The transverse-field Ising model on a triangulated polyhedron with 12 vertices, at Γ = 4

With Pauli matrices on 12 sites, H = C − Γ Σ Xᵢ and C = Σ J ZᵢZⱼ over 30 bonds:
J = 1 on the path 1–2–…–12, 1–3, 1–5, 1–6, 2–4, 2–5, 3–6, 3–12, 4–7, 4–8, 4–12, 5–7, 6–11, 6–12, 7–9, 7–11, 8–10, 8–12, 9–11, 10–12
Bound the lowest energy E₀.

Bounds are rounded outwards (lower ones down, upper ones up), and the values g(b) are rounded down before they are summed. Errors come from the printed bounds.

C is least, −10, in 102 configurations, such as {3,5,8,11} down, which frustrates 1–2, 1–6, 2–4, 4–7, 4–12, 6–7, 6–12, 7–9, 9–10, 10–12. So −10 − 12×4 = −58 ≤ E₀ ≤ −48, the energy with every X = 1. Give each site half of its bonds' energy, of size at most ½Σ|J|. Xᵢ anticommutes with that, so E₀ ≥ −4×√(4² + 2²) − 4×√(4² + 2.5²) − 4×√(4² + 3²) ≥ −56.757. That ignores frustration. Sharing out only 0.55C, and bounding the rest by C's minimum, E₀ ≥ −0.45×10 − 4×√(4² + 1.1²) − 4×√(4² + 1.375²) − 4×√(4² + 1.65²) ≥ −55.321.

No off-diagonal element is positive, so E₀ ≥ min Hψ/ψ over configurations, for any ψ > 0 (Barta). Take ψ = r^(C/2) with r = 0.9003. If flipping site i raises C by 2bᵢ, then Hψ/ψ = Σ g(bᵢ) with g(b) = −b/2 − 4×0.9003ᵇ, which is at least −5.131 at b = 6, −4.866 at 5, −4.628 at 4, −4.419 at 3, −4.243 at 2, −4.102 at 1, −4 at 0, −3.943 at −1, −3.935 at −2, −3.982 at −3, −4.089 at −4, −4.263 at −5, −4.512 at −6. The worst configuration at each value of C:
C | configurations | down spins of the worst | Hψ/ψ
−10 | 102 | {3,5,8,11} | 4g(5) + 8g(0) ≥ −51.464
−8 | 224 | {2,4,6,8,9} | g(6) + 4g(2) + 3g(1) + 3g(0) + g(−1) ≥ −50.352
−6 | 380 | {4,6,9,10} | 2g(6) + 2g(2) + 2g(1) + 2g(0) + 2g(−1) + 2g(−2) ≥ −50.708
−4 | 632 | {3,5,8,9} | 2g(5) + g(3) + g(2) + 5g(0) + 2g(−2) + g(−3) ≥ −50.246
−2 | 568 | {4,6,9} | 2g(6) + g(4) + g(0) + 4g(−1) + 4g(−2) ≥ −50.402
0 | 536 | {3,5,8} | 3g(5) + 3g(0) + 5g(−2) + g(−5) ≥ −50.536
2 | 612 | {1,4,9} | g(6) + 2g(4) + g(0) + 3g(−1) + 2g(−2) + g(−3) + 2g(−4) ≥ −50.246
4 | 376 | {1,3,7} | g(6) + g(3) + g(2) + 2g(0) + g(−1) + 2g(−2) + 2g(−3) + 2g(−4) ≥ −49.748
6 | 250 | {1,2,7} | g(6) + 2g(2) + g(1) + g(−1) + 3g(−2) + 2g(−3) + g(−4) + g(−6) ≥ −50.032
8 | 176 | {3,7} | g(6) + g(5) + 5g(−2) + 3g(−3) + 2g(−4) ≥ −49.796
10 | 84 | {3,5} | 2g(5) + 2g(0) + 2g(−2) + 4g(−4) + 2g(−5) ≥ −50.484
12 | 72 | {2,8} | g(5) + g(4) + 4g(−2) + 2g(−3) + 2g(−4) + g(−5) + g(−6) ≥ −50.151
14 | 30 | {1,9} | 2g(4) + 2g(−2) + 4g(−3) + 2g(−4) + 2g(−6) ≥ −50.256
16 | 24 | {1,3} | g(3) + g(2) + g(0) + g(−2) + g(−3) + 4g(−4) + 2g(−5) + g(−6) ≥ −49.973
18 | 12 | {1,2} | 2g(2) + 2g(−1) + 4g(−4) + 2g(−5) + 2g(−6) ≥ −50.278
20 | 8 | {3} | g(5) + 2g(−2) + 5g(−4) + 3g(−5) + g(−6) ≥ −50.482
22 | 8 | {1} | g(4) + g(−2) + 2g(−3) + 3g(−4) + 2g(−5) + 3g(−6) ≥ −50.856
30 | 2 | {} | 4g(−4) + 4g(−5) + 4g(−6) ≥ −51.456
So Barta's bound is E₀ ≥ −51.464.

The eigenvector certifies −49.56086 ≤ E₀ ≤ −49.56085. It has mean X ≈ 0.97, and weight ≈ 0.073 on the 102 minima of C. Optimized Barta and Rayleigh bounds, with sizes counted after symmetry, and errors from that upper end relative to the 1.56085 that it gains below −48:
  log ψ ∝ C (1 parameter): −51.463 (122%) and −49.543 (1.1%)
  a weight per bond (6 parameters): −50.936 (88%) and −49.544 (1.1%)
  + ZᵢZⱼ at distance 2 (13 parameters): −49.775 (14%) and −49.56052 (0.021%)
  + all ZᵢZⱼ (15 parameters): −49.692 (8.4%) and −49.56073 (<0.01%)
  + any function of each bᵢ (24 parameters, 0.1 s): −49.590 (1.9%) and −49.56084 (<0.01%)
Minimizing ⟨H⟩ subject only to ⟨O†O⟩ ≥ 0 needs no enumeration. It gives −49.597 (2.3%; 48 moments) with O spanned by 1 and single Paulis, −49.597 (2.3%; 137 moments) with bond ZZ too and −49.56165 (0.051%; 1083 moments, 3 s) with all bond strings.

The two simple lower bounds at other fields, each retuned, with wC shared out among the sites and the rest bounded by C's minimum:
Γ | w | anticommutation ≥ | r | Barta ≥ | E₀ ≤
0.25 | 0.05 | −12.87 | 0.6 | −12.08 | −11.26
1 | 0.15 | −21.34 | 0.76 | −19.02 | −16.62
3 | 0.4 | −44.00 | 0.876 | −40.20 | −37.99
10 | 1 | −123.79 | 0.9544 | −121.68 | −120.68